Electron capture from Li²⁺ (n = 4) into B⁴⁺ (n = 6)

An electron in ℝ³ has H = −½Δ − 5/r_A − 3/r_B in atomic units, with A and B fixed R apart. In ξ = (r_A+r_B)/R and η = (r_B−r_A)/R, the level 7iδ of BLi⁷⁺ has axial angular momentum m = 2, no node in ξ and 4 nodes in η, and 8kδ has one more in η (the names are those of the united atom). How close do their energies E come for 20 ≤ R ≤ 30?

Bounds are rounded outwards (lower ones down, upper ones up). Percentages and the tables' bounds on the gap come from the printed numbers.

A's n = 6 parabolic state with n₁ = 0, n₂ = 3 has E ≈ −25/72 − 3/R − 81/(5R²) − 1026/(25R³), and B's n = 4 state with n₂ = 1 has E ≈ −9/32 − 5/R − 10/R² + 40/R³. To order 1/R these uncertified curves meet at 2/(19/288) = 30.3, and with all their terms at 24.4. Their combinations have 3 + 1 = 4 or 5 nodes in η.

With E = −2p²/R², 2r_Ar_B(H−E) is the sum of X = −∂(ξ²−1)∂ + 4/(ξ²−1) + p²(ξ²−1) − 8Rξ on ξ > 1 and Y = −∂(1−η²)∂ + 4/(1−η²) + p²(1−η²) − 2Rη on |η| < 1. Both levels use X's lowest eigenvalue α, with Y's fifth or sixth β. Those never coincide, so 7iδ and 8kδ can't cross. As α + β grows with p and vanishes at a level, the level is above a trial energy exactly when α + β > 0 there. On Laguerre and Legendre series, X and Y are diagonal plus a sum of squares. Dropping the squares beyond a cut gives exact floors under α and β, and zeroing the coefficients beyond it gives ceilings.
At R = 26 and p = 12.87, 7iδ has α ≤ −154.4 and β ≤ 153.9, so α + β ≤ −0.5, and 8kδ has α ≥ −154.5 and β ≥ 154.9, so α + β ≥ 0.4. In Y, 165.6(1−η²) − 52.00η crests at η = −0.16 with the value 169.7, 15.9 above 7iδ's β ≈ 153.8, so the electron has to tunnel from B to A.

At 26, cuts at N Laguerre and L Legendre terms give:
N | L | 7iδ | 8kδ | apart by at least | time
2 | 9 | [−0.924, −0.486] | [−0.754, −0.444] | overlap | 7 ms
2 | 11 | [−0.699, −0.489] | [−0.533, −0.470] | overlap | 8 ms
2 | 13 | [−0.528, −0.489] | [−0.498, −0.485] | overlap | 8 ms
3 | 15 | [−0.4955, −0.4918] | [−0.4892, −0.4883] | 0.0026 | 9 ms
3 | 17 | [−0.49235, −0.49212] | [−0.48867, −0.48851] | 0.00345 | 9 ms
4 | 19 | [−0.49215, −0.49214] | [−0.48854, −0.48853] | 0.0036 | 9 ms

From 20 to 30 the two trade places. The last column has each one's probability (uncertified) of being on B's side of the crest in Y's potential.
R | 7iδ | 8kδ | gap ≤ | on B
20 | [−0.568, −0.567] | [−0.540, −0.539] | 0.029 | 0.66, 0.36
22 | [−0.537, −0.536] | [−0.522, −0.521] | 0.016 | 0.67, 0.34
25 | [−0.5010, −0.5009] | [−0.4964, −0.4963] | 0.0047 | 0.48, 0.52
26 | [−0.492143, −0.492142] | [−0.488534, −0.488533] | 0.00361 | 0.22, 0.77
27 | [−0.4849, −0.4848] | [−0.4807, −0.4806] | 0.0043 | 0.06, 0.94
30 | [−0.4679, −0.4678] | [−0.4593, −0.4592] | 0.0087 | <0.01, >0.99

A table says nothing between its rows, but the product RE falls as R grows, by the virial theorem. So on a stretch [x, y] the gap is at least (y × 8kδ's floor at y − x × 7iδ's ceiling at x)/y. For instance,
on [29.51, 30], (29.51×0.4702 − 30×0.4593)/30 ≥ 0.00322;
on [29.08, 29.51], (29.08×0.4725 − 29.51×0.4625)/29.51 ≥ 0.00311;
on [28.7, 29.08], (28.7×0.4745 − 29.08×0.4654)/29.08 ≥ 0.00289;
on [26.01, 26.12], (26.01×0.492 − 26.12×0.4876)/26.12 ≥ 0.00232;
on [25.9, 26.01], (25.9×0.4929 − 26.01×0.4885)/26.01 ≥ 0.00231;
on [25.78, 25.9], (25.78×0.4939 − 25.9×0.4894)/25.9 ≥ 0.00221;
on [20.8, 21.85], (20.8×0.554 − 21.85×0.523)/21.85 ≥ 0.00437;
on [20, 20.8], (20×0.567 − 20.8×0.532)/20.8 ≥ 0.0131.
35 stretches prove a gap of at least 0.00200, 86 stretches (1.9 s) prove 0.00330, and 205 stretches (3.7 s) prove 0.00355. So the least gap is in [0.00355, 0.00361], which fixes it to 1.7%; its top end is 1.3% of Li²⁺'s n = 4 binding energy.